Onsager's lower bound for U²⁹⁺

The uranium ion U²⁹⁺ has 63 electrons and a fixed nucleus, with H = Σᵢ(−½∇ᵢ² − 92/rᵢ) + W (continuum, nonrelativistic, atomic units), where W sums 1/rᵢⱼ over 1953 pairs. Bound its lowest energy E by replacing W with a one-electron potential.

Bounds are rounded outwards (lower ones down, upper ones up). Gaps and percentages come from the printed numbers.

The Hartree–Fock determinant [Kr] 4d¹⁰ 4f¹⁴ 5s² 5p ²P° gives E ≤ −25307. Its repulsion, 7537, is a spherical Hartree energy of 7939 less X = 402 for exchange and self-interaction. Dropping W leaves hydrogenic shells with 2, 8, 18, 32 and 3 electrons, so E ≥ −92²(2/2 + 8/8 + 18/18 + 32/32 + 3/50) ≥ −34364.

Smear each electron into a unit cloud ∝ exp(−|x − xᵢ|²/s²). By Newton's theorem two clouds repel by at most 1/rᵢⱼ, and the 63 clouds minus any screening charge σ have positive Coulomb energy, a square that we drop. If σ is a sum of Gaussians with charges q and radii a,

W ≥ Σᵢu(rᵢ) − D,  u(r) = Σq erf(r/√(a² + s²))/r − 1/(√(2π)s),  D = ΣΣqq′/√(π(a² + a′²)).

The electrons are now independent, so E is at least the sum of the 63 lowest levels of −½∇² − 92/r + u, less D. One Gaussian, with q = 54.1, a = 0.17 and s = 0.047, makes u = 54.1 erf(r/√0.031109)/r − 1/(0.047√(2π)) and D = 54.1²/(0.17√(2π)) ≤ 6868.41. Sturm counts bound the levels from below, per electron: 1s² −3895.70, 2s² −737.72, 2p⁶ −732.94, 3s² −206.15, 3p⁶ −198.72, 3d¹⁰ −182.33, 4s² −87.17, 4p⁶ −82.78, 4d¹⁰ −73.42, 4f¹⁴ −57.74, 5s² −52.45, 5p −50.45, so E ≥ −19461.33 − 6868.41 ≥ −26330.

Mean radii run from 0.016 to 0.70, so let each electron take, at each r, the allowed s that makes u largest. Each row refits the parameters (the first four rows start from the later ones), and its gap is measured from −25307.

Gaussians in σ | total charge | allowed widths | E ≥ | gap | gap/X | seconds
1 | 54.1 | 0.047 | −26330 | 1023 | 2.54 | 0.7
4 | 63 | 0.039 | −26017 | 710 | 1.77 | 0.6
5 | 63 | 0.023, 0.07 | −25801 | 494 | 1.23 | 0.9
5 | 62.98 | 0.018, 0.041, 0.092 | −25746 | 439 | 1.09 | 0.9
1 | 53.2 | all | −26149 | 842 | 2.09 | 0.5
2 | 61.3 | all | −25729 | 422 | 1.05 | 0.6
3 | 62.2 | all | −25696 | 389 | 0.968 | 2
4 | 62.5 | all | −25694 | 387 | 0.963 | 2
5 | 63.1 | all | −25693 | 386 | 0.960 | 2

Of the first row's gap, more Gaussians alone remove 31%, free widths alone 18%, and both 62%.

With the single width 0.039, (q, a) = (5.1, 0.047), (15.8, 0.1), (36, 0.28), (6.1, 0.48) gives D ≤ 7545.92 and, per electron, the lower bounds 1s² −3828.62, 2s² −699.84, 2p⁶ −687.82, 3s² −200.37, 3p⁶ −191.36, 3d¹⁰ −171.10, 4s² −76.17, 4p⁶ −71.71, 4d¹⁰ −62.54, 4f¹⁴ −49.56, 5s² −42.45, 5p −40.52, so E ≥ −18471.00 − 7545.92 ≥ −26017.

The last row's (q, a) = (1.5, 0.015), (4.8, 0.04), (14.4, 0.1), (35.1, 0.27), (7.3, 0.53) gives D ≤ 7833.46 (the unrounded sum of self-energies near 59.8, 230, 827, 1820, 40.1 and cross terms near 190, 241, 220, 23.3, 724, 697, 74.4, 1981, 220, 486). At a few radii, with one term for each Gaussian and the smeared electron's self-energy last, adding the terms as rounded:

r | best s | u(r) | screened charge 92 − ru
0.01 | 0.011 | 83 + 128 + 161 + 147 + 16 − 36 = 499 | 87.0
0.03 | 0.017 | 47 + 107 + 156 + 146 + 16 − 23 = 449 | 78.5
0.1 | 0.036 | 15.0 + 47.6 + 117.6 + 139.1 + 15.3 − 11.1 = 323.5 | 59.7
0.3 | 0.085 | 5.0 + 16.0 + 47.9 + 101.3 + 13.9 − 4.7 = 179.4 | 38.2
1 | 0.38 | 1.50 + 4.80 + 14.40 + 35.02 + 7.08 − 1.05 = 61.75 | 30.3

Its lowest levels, beside those of the bare nucleus:

subshell | electrons | −92²/2n² | level ≥ | running sum
1s | 2 | −4232 | −3750.38 | −7500.76
2s | 2 | −1058 | −680.27 | −8861.30
2p | 6 | −1058 | −660.94 | −12826.94
3s | 2 | −470 | −195.22 | −13217.38
3p | 6 | −470 | −185.43 | −14329.96
3d | 10 | −470 | −166.71 | −15997.06
4s | 2 | −265 | −71.17 | −16139.40
4p | 6 | −265 | −66.54 | −16538.64
4d | 10 | −265 | −57.80 | −17116.64
4f | 14 | −265 | −45.68 | −17756.16
5s | 2 | −169 | −34.98 | −17826.12
5p | 1 | −169 | −32.93 | −17859.05

So E ≥ −17859.05 − 7833.46 ≥ −25693, and the gap of 386 is 1.5% of the upper bound's size and 5.1% of the repulsion. Deleting each Gaussian in turn, without refitting, costs 54, 272, 1074, 2059 and 40.

Evaluating each step in the determinant splits the gap (uncertified):

source | first row | last row
smearing | 445 | 168
square: clouds about their spherical mean | 277 | 214
square: that mean minus σ | 252 | 1
the rest: orbital relaxation, mesh and rounding | 49 | 3

The hole energy, u minus the potential of σ, stands in for exchange. Per electron:

orbital | ⟨r⟩ | s there | exchange | hole energy | ratio
1s | 0.016 | 0.013 | −32.4 | −49.7 | 1.5
2s | 0.069 | 0.028 | −13.5 | −23.5 | 1.7
2p | 0.058 | 0.025 | −13.5 | −26.1 | 1.9
3s | 0.17 | 0.054 | −6.98 | −12.6 | 1.8
3p | 0.16 | 0.051 | −6.84 | −13.3 | 1.9
3d | 0.14 | 0.046 | −6.70 | −14.1 | 2.1
4s | 0.36 | 0.10 | −3.76 | −6.81 | 1.8
4p | 0.36 | 0.10 | −3.58 | −6.91 | 1.9
4d | 0.35 | 0.098 | −3.32 | −6.93 | 2.1
4f | 0.34 | 0.095 | −2.96 | −6.86 | 2.3
5s | 0.68 | 0.23 | −1.16 | −3.17 | 2.7
5p | 0.70 | 0.24 | −1.19 | −3.13 | 2.6

Summed over the determinant's electrons, hole energies overshoot exchange by 35, 96, 124, 117 and 6.0 in shells n = 1, 2, 3, 4 and 5. The gap is 12 times the 5p orbital's binding energy, 31.9, far too coarse for ionization energies.